Ground-state bootstrap of three coupled Kerr oscillators with one-photon driving

Bosonic modes a, b and c have, with no cut-off on the number of quanta,
  H = a†²a² + a†a + 3(a† + a) + b†²b² + b†b + 3(b† + b) + c†²c² + c†c + 3(c† + c) + 0.5(a†b† + ab) + 0.5(a†c† + ac).
Bound its lowest eigenvalue E₀ on both sides.

Bounds, including derived ones, are rounded outwards (lower ones down, upper ones up). Widths and growth factors come from the printed numbers, and keep two significant digits.

Means are taken in a ground state, averaged over (b, c) → (c, b) and complex conjugation, so they are real. The equations of motion are
  [a, H] = 2a†a² + a + 0.5b† + 0.5c† + 3
  [b, H] = 2b†b² + 0.5a† + b + 3
  [c, H] = 2c†c² + 0.5a† + c + 3
Stationarity, ⟨[O, H]⟩ = 0, gives
  O = a: 2⟨a†a²⟩ + ⟨a⟩ + 0.5⟨b⟩ + 0.5⟨c⟩ + 3 = 0
  O = b: 2⟨b†b²⟩ + 0.5⟨a⟩ + ⟨b⟩ + 3 = 0
  O = a²: 4⟨a†a³⟩ + 4⟨a²⟩ + ⟨b†a⟩ + ⟨c†a⟩ + 6⟨a⟩ = 0
  O = a†b: −2⟨a†b†a²⟩ + 2⟨b†²ab⟩ + 0.5⟨a²⟩ − 0.5⟨b²⟩ − 0.5⟨bc⟩ + 3⟨a⟩ − 3⟨b⟩ = 0
  O = ab: 2⟨a†a²b⟩ + 2⟨b†ab²⟩ + 0.5⟨a†a⟩ + 2⟨ab⟩ + 0.5⟨b†b⟩ + 0.5⟨c†b⟩ + 3⟨a⟩ + 3⟨b⟩ + 0.5 = 0
No operator lowers the ground energy, so ⟨O†[H, O]⟩ ≥ 0:
  O = a: −2⟨a†²a²⟩ − ⟨a†a⟩ − 0.5⟨ab⟩ − 0.5⟨ac⟩ − 3⟨a⟩ ≥ 0
  O = a†: 2⟨a†²a²⟩ + 5⟨a†a⟩ + 0.5⟨ab⟩ + 0.5⟨ac⟩ + 3⟨a⟩ + 1 ≥ 0
  O = b: −2⟨b†²b²⟩ − 0.5⟨ab⟩ − ⟨b†b⟩ − 3⟨b⟩ ≥ 0
  O = b†: 2⟨b†²b²⟩ + 0.5⟨ab⟩ + 5⟨b†b⟩ + 3⟨b⟩ + 1 ≥ 0
  O = a†a: −0.5⟨ab⟩ − 0.5⟨ac⟩ − 3⟨a⟩ ≥ 0
  O = a†b: 2⟨a†²b†a²b⟩ − 2⟨a†b†²ab²⟩ − 0.5⟨a†a²b⟩ + 4⟨a†b†ab⟩ + 0.5⟨b†ab²⟩ + 0.5⟨b†abc⟩ − 2⟨b†²b²⟩ − 3⟨a†ab⟩ + 3⟨b†ab⟩ − ⟨ab⟩ − 3⟨b⟩ ≥ 0

By themselves, squares O†O with O above degree 2 add nothing, since their leading terms can't cancel. They count in the rows that impose both ⟨O†O⟩ ≥ 0 and ⟨O†[H, O]⟩ ≥ 0. The table has the least and greatest ⟨H⟩ that the constraints allow, for all O up to a degree, from exactly checked semidefinite duals. The width between them is relative to 0.594, the best upper bound's gain over the best coherent state, whose energy is about −10.209.

constraints | free moments | lower | upper | width | seconds
squares only | 64 | −10.80383 | none | — | 0.1
both, degree 2 | 110 | −10.80383 | −10.720 | 0.14 | 0.5
both, degree 3 | 410 | −10.80302098 | −10.8030175 | 5.9×10⁻⁶ | 38

A trial state with 18 oscillator states a mode gives E₀ ≤ −10.80302052. With constraints left out at degree 3, each bound's distance from the opposite end of the best interval, [−10.80302098, −10.80302052], grows by the factor in brackets:

restriction | lower | upper
O above degree 2 only annihilates | −10.80371 (×1500) | −10.7975 (×1600)
O above degree 2 has at most one creation operator | −10.803068 (×100) | −10.80240 (×180)
no O above degree 2 mixes modes | −10.803073 (×110) | −10.80275 (×78)
⟨O†[H, O]⟩ ≥ 0 only to degree 2, stationarity kept | −10.8030228 (×5.0) | −10.80255 (×140)
⟨O†O⟩ only to degree 2 | −10.80330 (×610) | −10.8009 (×610)

With ⟨H⟩ at most the trial state's energy, the constraints bound other means, beside uncertified values.

mean of | certified at degree 3 | an optimum with squares only
a†a | [0.83282, 0.83283] | 0.83
b†b | [1.00244, 1.00245] | 1.00
a†²a² | [0.41842, 0.41843] | 0.42
a† + a | [−1.75652, −1.75650] | −1.76
a†² + a² | [1.14186, 1.14187] | 1.14
a†b + b†a | [1.76782, 1.76784] | 1.77
a†b† + ab | [1.55366, 1.55367] | 1.55
a†b†ab | [0.75572, 0.75573] | 0.76

The best coherent state, rounded to a = −0.8, b = −0.9 and c = −0.9, gives E₀ ≤ −10.178. The ratio ⟨a†²a²⟩/⟨a†a⟩² is in [0.6032, 0.6033], so the number distribution is narrower than Poisson's. The variance of a + a† is in [0.7221, 0.7223], below the vacuum's 1. The covariance of a†a and b†b is negative, in [−0.07916, −0.07912].